Ground-state positivity for the XXZ model on a triangle

Each site has a spin ½ with Pauli matrices X, Y, Z, and a string is a product of these. Without a trial state, bound ⟨O⟩ from below in every ground state, for
  (a) H = −X₁X₂ − Y₁Y₂ − 2X₁X₃ − 2Y₁Y₃ − 2X₂X₃ − 2Y₂Y₃ + 2Z₁Z₂ − 2Z₁Z₃ − 2Z₂Z₃
    O = Y₁Y₃
  (b) H = 2X₁X₂ + 2Y₁Y₂ + X₁X₃ + Y₁Y₃ + X₂X₃ + Y₂Y₃ + Z₁Z₂ − Z₁Z₃ + 3Z₂Z₃
    O = −Z₁Z₂

Lower bounds are rounded down. Percentages come from the rounded numbers as printed.

(a) No operator A can lower a ground state's energy E₀, so ⟨A†[H, A]⟩ = ⟨A†(H − E₀)A⟩ ≥ 0. Write Re for the Hermitian part. A commutator with H has mean 0 in any eigenstate. Take
  A₁ = Z₂Z₃ + 3iY₁Z₂X₃ − iX₁Y₂Z₃ + 4iY₁X₂Z₃ + iX₁Z₂Y₃ + 6Y₂Y₃ − 7Z₁Z₃ − 8Z₁Z₂
    [H, A₁] = −8iX₁Y₂Z₃ + 20iZ₁Y₂X₃ − 18Z₂Z₃ + 10Z₁Z₃ + 2Y₂Y₃ + 24iX₁Z₂Y₃ − 16iY₁X₂Z₃ + 22X₂X₃ − 20iZ₁X₂Y₃ − 8Y₁Y₃ − 8X₁X₂ + 8Z₁Z₂ − 36iY₁Z₂X₃ + 4X₁X₃
    Re(A₁†[H, A₁]) = −280 + 76X₁X₂ − 20Z₁Z₂ + 86X₂X₃ + 232X₁X₃ − 24Y₁Y₂ − 246Y₂Y₃ + 340Z₁Z₃ + 370Y₁Y₃ − 304Z₂Z₃
  i[H, Z₁X₂Y₃]/2 = −Y₁Y₃ + 2X₁X₂ + 2Z₁Z₃ − 2Z₁Z₂ − 2Y₂Y₃ − 2X₂X₃, whose mean is 0
  i[H, Y₁X₂Z₃]/2 = Z₁Z₃ − Z₂Z₃ + 2X₂X₃ − 2Y₁Y₃ − 2X₁X₂ + 2Y₁Y₂, whose mean is 0
  i[H, X₁Z₂Y₃]/2 = −Y₂Y₃ + 2Z₂Z₃ − 2Z₁Z₂ + 2X₁X₂ − 2Y₁Y₃ − 2X₁X₃, whose mean is 0
  i[H, Y₁Z₂X₃]/2 = X₂X₃ + 2Z₁Z₂ − 2Z₂Z₃ − 2Y₁Y₂ + 2X₁X₃ + 2Y₁Y₃, whose mean is 0
Let W = 2Re(A₁†[H, A₁]) − 237(i[H, Z₁X₂Y₃]/2) − 206(i[H, Y₁X₂Z₃]/2) − 18(i[H, X₁Z₂Y₃]/2) − 233(i[H, Y₁Z₂X₃]/2), and compare it with O term by term:
operator | coefficient in W | in 959·O
Y₁Y₃ | 2·370 − 237·(−1) − 206·(−2) − 18·(−2) − 233·2 = 959 | 959
X₁X₂ | 2·76 − 237·2 − 206·(−2) − 18·2 = 54 | 0
Z₁Z₂ | 2·(−20) − 237·(−2) − 18·(−2) − 233·2 = 4 | 0
X₂X₃ | 2·86 − 237·(−2) − 206·2 − 233 = 1 | 0
X₁X₃ | 2·232 − 18·(−2) − 233·2 = 34 | 0
Y₁Y₂ | 2·(−24) − 206·2 − 233·(−2) = 6 | 0
Y₂Y₃ | 2·(−246) − 237·(−2) − 18·(−1) = 0 | 0
Z₁Z₃ | 2·340 − 237·2 − 206 = 0 | 0
Z₂Z₃ | 2·(−304) − 206·(−1) − 18·2 − 233·(−2) = 28 | 0
1 | 2·(−280) = −560 | 0
So 959·O = W + 560 − 54X₁X₂ − 4Z₁Z₂ − X₂X₃ − 34X₁X₃ − 6Y₁Y₂ − 28Z₂Z₃. As ⟨W⟩ ≥ 0 and no string's mean exceeds 1 in size, ⟨O⟩ ≥ (560 − 54 − 4 − 1 − 34 − 6 − 28)/959 = 433/959 ≥ 0.4515.

Numerically (uncertified) the least mean is 0.530, of which the bound proves 85%.

(b) Take
  A₁ = 10Y₁ + 9iX₁Z₂ + 2iZ₁X₃ − 2Y₁X₂X₃
    [H, A₁] = 36iZ₁X₂ + 36Y₂ + 8Y₁X₂X₃ + 12iZ₁X₃ + 10X₁Y₂X₃ + 8iZ₂X₃ − 14Y₁ + 4Y₃ + 6Z₁Z₂Y₃ + 20iX₁Z₃ + 4iX₂Z₃ − 18X₁X₂Y₃ + 4Z₁Y₂Z₃ + 18Y₁Z₂Z₃ − 20iX₁Z₂
    Re(A₁†[H, A₁]) = −312 − 676X₁X₂ + 688Y₁Y₂ + 90X₂X₃ + 52X₁X₃ + 18Y₁Y₃ + 406Z₁Z₃ − 134Y₂Y₃ + 372Z₂Z₃ − 330Z₁Z₂
  A₂ = 5X₂X₃ − 5iZ₁Y₂X₃ − 6X₁X₃ + 6iY₁Z₂X₃ − iY₁X₂Z₃ + 4Z₂Z₃
    [H, A₂] = 32X₁X₃ − 24iY₁Z₂X₃ − 32X₂X₃ + 34iZ₁Y₂X₃ − 6Z₁Z₃ − 4iX₁Y₂Z₃ + 8Z₂Z₃ + 6iY₁X₂Z₃ + 8Y₁Y₂ − 2Z₁Z₂ − 10iZ₁X₂Y₃ − 44iX₁Z₂Y₃ − 38Y₁Y₃ − 10Y₂Y₃ + 2X₁X₂
    Re(A₂†[H, A₂]) = −640 + 666X₁X₂ − 692Y₁Y₂ − 686Z₁Z₂ + 142Y₂Y₃ + 94Y₁Y₃ − 48X₂X₃ − 128X₁X₃ − 400Z₂Z₃ − 398Z₁Z₃
  i[H, Y₁Z₂X₃]/2 = −2X₂X₃ − Z₁Z₂ + Z₂Z₃ + Y₁Y₂ + X₁X₃ − 3Y₁Y₃, whose mean is 0
  i[H, X₁Z₂Y₃]/2 = 2Y₂Y₃ − Z₂Z₃ + Z₁Z₂ − X₁X₂ − Y₁Y₃ + 3X₁X₃, whose mean is 0
  i[H, Z₁Y₂X₃]/2 = −2X₁X₃ + Y₁Y₂ − Z₁Z₂ + Z₁Z₃ + X₂X₃ + Y₂Y₃, whose mean is 0
  i[H, Z₁X₂Y₃]/2 = 2Y₁Y₃ − X₁X₂ − Z₁Z₃ + Z₁Z₂ − Y₂Y₃ − X₂X₃, whose mean is 0
Let W = Re(A₁†[H, A₁]) + Re(A₂†[H, A₂]) + 27(i[H, Y₁Z₂X₃]/2) + (i[H, X₁Z₂Y₃]/2) − 23(i[H, Z₁Y₂X₃]/2) − 15(i[H, Z₁X₂Y₃]/2):
operator | in W | in 1034·O
Z₁Z₂ | −330 − 686 + 27·(−1) + 1 − 23·(−1) − 15 = −1034 | −1034
X₁X₂ | −676 + 666 − 1 − 15·(−1) = 4 | 0
Y₁Y₂ | 688 − 692 + 27 − 23 = 0 | 0
X₂X₃ | 90 − 48 + 27·(−2) − 23 − 15·(−1) = −20 | 0
X₁X₃ | 52 − 128 + 27 + 3 − 23·(−2) = 0 | 0
Y₁Y₃ | 18 + 94 + 27·(−3) − 1 − 15·2 = 0 | 0
Z₁Z₃ | 406 − 398 − 23 − 15·(−1) = 0 | 0
Y₂Y₃ | −134 + 142 + 2 − 23 − 15·(−1) = 2 | 0
Z₂Z₃ | 372 − 400 + 27 − 1 = −2 | 0
1 | −312 − 640 = −952 | 0
So 1034·O = W + 952 − 4X₁X₂ + 20X₂X₃ − 2Y₂Y₃ + 2Z₂Z₃. Thus ⟨O⟩ ≥ (952 − 4 − 20 − 2 − 2)/1034 = 42/47 ≥ 0.8936.

Numerically the least mean is 0.920, of which the bound proves 97%.